The one-dimensional soft-Coulomb model of [H–He–H–H]⁺

Four electrons on a continuous line repel by w(r) = 1/√(r² + 1), in atomic units. Fixed nuclei of charges 1, 2, 1 and 1 at x = −4, 0, 2.5 and 4 attract each with v(x) = −1/√((x + 4)² + 1) − 2/√(x² + 1) − 1/√((x − 2.5)² + 1) − 1/√((x − 4)² + 1). E is the lowest singlet, and E′ the lowest triplet. Nuclear repulsion is not included.

Bounds, including those on v, orbital energies and Onsager's cost, are rounded outwards (lower ones down, upper ones up). Gaps and the percentage recovered come from the printed numbers.

Cutting the line at ±12 with Neumann conditions can only lower E, and v ≥ −0.458 outside. With one, two, three or four electrons out there, their repulsion dropped and the rest bounded as below, the energy is at least −5.517 − 0.458 = −5.975, −4.276 − 2 × 0.458 = −5.192, −2.439 − 3 × 0.458 = −3.813 or −4 × 0.458 = −1.832. So a lower bound for |x| < 12 holds on the whole line, up to −5.975.

At the nuclei, v(−4) = −1 − 2/√17 − 1/√43.25 − 1/√65 = −1.761, v(0) = −1/√17 − 2 − 1/√7.25 − 1/√17 = −2.856, v(2.5) = −1/√43.25 − 2/√7.25 − 1 − 1/√3.25 = −2.450 and v(4) = −1/√65 − 2/√17 − 1/√3.25 − 1 = −2.164. Inside the cuts, orbitals 1 to 5 have energies of at least −2.439, −2.079, −1.660, −1.459, −1.190. Dropping w gives E ≥ −2 × 2.439 − 2 × 2.079 = −9.036.

Onsager: w is positive definite, so the four electrons with countercharges 0.7, 1.4, 0.9 and 0.7 at −4, 0, 2.5 and 4 have energy ≥ 0, self-terms included. In place of their repulsion, v becomes −0.3/√((x + 4)² + 1) − 0.6/√(x² + 1) − 0.1/√((x − 2.5)² + 1) − 0.3/√((x − 4)² + 1), at a cost of ½(4 + 0.7² + 1.4² + 0.9² + 0.7²)w(0) + 0.63w(1.5) + 1.26w(2.5) + 1.96w(4) + 0.63w(6.5) + 0.49w(8) ≤ 5.325. The new levels inside the cuts give E ≥ −2 × 0.579 − 2 × 0.401 − 5.325 = −7.285, recovering 65% of w's effect (about 2.69).

A preliminary trial state gives E ≤ −6.34. Bazley's inequality w ≥ P[P(w + c)⁻¹P]⁻¹P − c holds for any projection P and shift c > 0. If P keeps the orbital products with energy under the cutoff −6.34 + 6c, all others stay at or above −6.34, and a finite matrix gives the bound. Projected singly, the pairs in the orbitals (1,1,2,2), even or odd under exchange, would trade means for harmonic means:
pair | number | ⟨w⟩ | 1/⟨1/(w + 0.02)⟩ − 0.02
(1,1) even | 1 | 0.685 | 0.593
(1,2) odd | 3 | 0.501 − 0.114 ≈ 0.387 | 0.342
(1,2) even | 1 | 0.501 + 0.114 ≈ 0.615 | 0.499
(2,2) even | 1 | 0.574 | 0.431
First order is about −9.036 + 0.685 + 3 × 0.387 + 0.615 + 0.574 ≈ −6.001. The cutoff −6.22 keeps 141 singlets and gives −6.361. The best trial state's main configurations in the first eight orbitals have these uncertified weights.
orbitals | energy | in that matrix's lowest state | in the best trial state
(1,1,2,4) | −2 × 2.439 − 2.079 − 1.459 = −8.416 | 0.4581 | 0.4551
(1,1,2,2) | −2 × 2.439 − 2 × 2.079 = −9.036 | 0.2339 | 0.2289
(1,1,2,3) | −2 × 2.439 − 2.079 − 1.660 = −8.617 | 0.0840 | 0.0839
(1,2,2,3) | −2.439 − 2 × 2.079 − 1.660 = −8.257 | 0.0464 | 0.0480
(1,1,3,3) | −2 × 2.439 − 2 × 1.660 = −8.198 | 0.0429 | 0.0427
(1,1,4,4) | −2 × 2.439 − 2 × 1.459 = −7.796 | 0.0297 | 0.0306
(1,1,2,5) | −2 × 2.439 − 2.079 − 1.190 = −8.147 | 0.0236 | 0.0231
all others | – | 0.0814 | 0.0877

Rayleigh–Ritz with walls at ±12 gives upper bounds, and gaps are relative to w's effect, 2.69.
c | cutoff | Neumann states | lower | upper | gap | time
0.02 | −6.22 | 141 | −6.361 | −6.345 | 0.59% | 80 ms
0.15 | −5.44 | 360 | −6.3537 | −6.3479 | 0.22% | 0.20 s
0.3 | −4.54 | 881 | −6.3511 | −6.3486 | 0.093% | 0.48 s
At the fixed cutoff −5.44, c = 0.0075 gives −6.3556, c = 0.075 gives −6.3545, c = 0.15 gives −6.3537 and c = 0.165 gives only the omitted states' −5.44 − 6 × 0.165 = −6.43. Altogether −6.3511 ≤ E ≤ −6.3486.

The same method encloses the other state.
state | bound without w (inside the cuts) | main orbitals and weight | lower | upper | minus E
lowest triplet | −8.617 | (1,1,2,4), 38% | −6.3234 | −6.3208 | [0.0252, 0.0303]

Moving the four nuclei gives:
spacings | nuclear repulsion | that plus E | E′ − E (≥ 0 by Lieb–Mattis)
3, 1.5, 0.5 | 3.9438 | [−3.5705, −3.5665] | [0.1093, 0.1176]
3.5, 2, 1 | 3.1144 | [−3.7603, −3.7573] | [0.0566, 0.0653]
4, 2.5, 1.5 | 2.54372 | [−3.8074, −3.8048] | [0.0252, 0.0303]
4.5, 3, 2 | 2.1426 | [−3.7983, −3.7943] | [0.0030, 0.0128]
5.5, 4, 3 | 1.6263 | [−3.7409, −3.7343] | [0, 0.0077]
So along this path the total has a local minimum between (3.5, 2, 1) and (4.5, 3, 2).